A sum of squares for three coupled anharmonic coordinates

(a) A particle in three dimensions has H = −∇² + V with V = 9x²z² + 2y⁴ + 2y²z² + z⁴/2 + x²/2 + 9z² (ħ²/2m = 1). E₀ is its lowest energy. Enclose E₀ between a sum of squares and a Gaussian.
(b) As in (a), with V = 9x²z² + 2y⁴ + 2y²z² + z⁴ + x²/2 + 9z².
(c) As in (a), with V = 9x²z² + 2y⁴ + 2y²z² + 9z⁴ + x²/2 + 9z².

Bounds are rounded outwards (lower ones down, upper ones up). Gaps and percentages come from the rounded numbers as printed.

(a) For any real vector field W, H = ΣAᵢ†Aᵢ + U with Aᵢ = ∂ᵢ + Wᵢ and U = V + div W − |W|². So E₀ ≥ min U.

W = (2x/3, 2y/3, 2z/3) has div W = 2 and |W|² = 4x²/9 + 4y²/9 + 4z²/9, so
  U = 9x²z² + 2y⁴ + 2y²z² + z⁴/2 + x²/18 − 4y²/9 + 77z²/9 + 2
    = 2(y² + z²/4 − 1/9)² + (3/8)(z² − 4/9)² + 9x²z² + y²z² + x²/18 + 9z² + 154/81
and E₀ ≥ 154/81 > 1.90.

W = (7x/10, 6y/5, 31z/10) has div W = 5 and |W|² = 49x²/100 + 36y²/25 + 961z²/100, so
  U = 9x²z² + 2y⁴ + 2y²z² + z⁴/2 + x²/100 − 36y²/25 − 61z²/100 + 5
    = 2(y² + 3z²/8 − 9/25)² + (7/32)(z² − 4/25)² + 9x²z² + y²z²/2 + x²/100 + 5919/1250
and E₀ ≥ 5919/1250 > 4.73.

Upper bound. Let ψ² be Gaussian with variances (α, β, δ) and mean 0, so that its kinetic energy is 1/(4α) + 1/(4β) + 1/(4δ). Here ⟨V⟩ = 9αδ + 6β² + 2βδ + 3δ²/2 + α/2 + 9δ. With α = 2/5, β = 3/10 and δ = 3/20, E₀ ≤ (5/8 + 5/6 + 5/3) + (27/50 + 27/50 + 9/100 + 27/800 + 1/5 + 27/20) = 4703/800 < 5.88.

So 4.73 ≤ E₀ ≤ 5.88, a gap of 20% of the zero-point energy. Numerically (uncertified) E₀ ≈ 5.778. On the same scale the lower bounds 1.90 and 4.73 miss it by 67% and 18%, and the upper by 1.8%.

(b) W = (2x/3, 2y/3, 2z/3) has div W = 2 and |W|² = 4x²/9 + 4y²/9 + 4z²/9, so
  U = 9x²z² + 2y⁴ + 2y²z² + z⁴ + x²/18 − 4y²/9 + 77z²/9 + 2
    = 2(y² − 1/9)² + (z² − 2/9)² + 9x²z² + 2y²z² + x²/18 + 9z² + 52/27
and E₀ ≥ 52/27 > 1.92.

W = (2x/3, 4y/3, 19z/6) has div W = 31/6 and |W|² = 4x²/9 + 16y²/9 + 361z²/36, so
  U = 9x²z² + 2y⁴ + 2y²z² + z⁴ + x²/18 − 16y²/9 − 37z²/36 + 31/6
    = 2(y² + z²/4 − 4/9)² + (7/8)(z² − 1/3)² + 9x²z² + y²z² + x²/18 + 3029/648
and E₀ ≥ 3029/648 > 4.67.

Upper bound. Here ⟨V⟩ = 9αδ + 6β² + 2βδ + 3δ² + α/2 + 9δ. With α = 2/5, β = 3/10 and δ = 3/20, E₀ ≤ (5/8 + 5/6 + 5/3) + (27/50 + 27/50 + 9/100 + 27/400 + 1/5 + 27/20) = 473/80 < 5.92.

So 4.67 ≤ E₀ ≤ 5.92, a gap of 22% of the zero-point energy. Numerically (uncertified) E₀ ≈ 5.807. On the same scale the lower bounds 1.92 and 4.67 miss it by 67% and 20%, and the upper by 1.9%.

(c) W = (2x/3, 2y/3, 2z/3) has div W = 2 and |W|² = 4x²/9 + 4y²/9 + 4z²/9, so
  U = 9x²z² + 2y⁴ + 2y²z² + 9z⁴ + x²/18 − 4y²/9 + 77z²/9 + 2
    = 2(y² − 1/9)² + 9(z² − 2/81)² + 9x²z² + 2y²z² + x²/18 + 9z² + 1436/729
and E₀ ≥ 1436/729 > 1.96.

W = (2x/3, 4y/3, 11z/3) has div W = 17/3 and |W|² = 4x²/9 + 16y²/9 + 121z²/9, so
  U = 9x²z² + 2y⁴ + 2y²z² + 9z⁴ + x²/18 − 16y²/9 − 40z²/9 + 17/3
    = 2(y² + z²/2 − 4/9)² + (17/2)(z² − 32/153)² + 9x²z² + x²/18 + 2249/459
and E₀ ≥ 2249/459 > 4.89.

Upper bound. Here ⟨V⟩ = 9αδ + 6β² + 2βδ + 27δ² + α/2 + 9δ. With α = 1/3, β = 1/4 and δ = 1/8, E₀ ≤ (3/4 + 1 + 2) + (3/8 + 3/8 + 1/16 + 27/64 + 1/6 + 9/8) = 1205/192 < 6.28.

So 4.89 ≤ E₀ ≤ 6.28, a gap of 23% of the zero-point energy. Numerically (uncertified) E₀ ≈ 6.173. On the same scale the lower bounds 1.96 and 4.89 miss it by 68% and 21%, and the upper by 1.7%.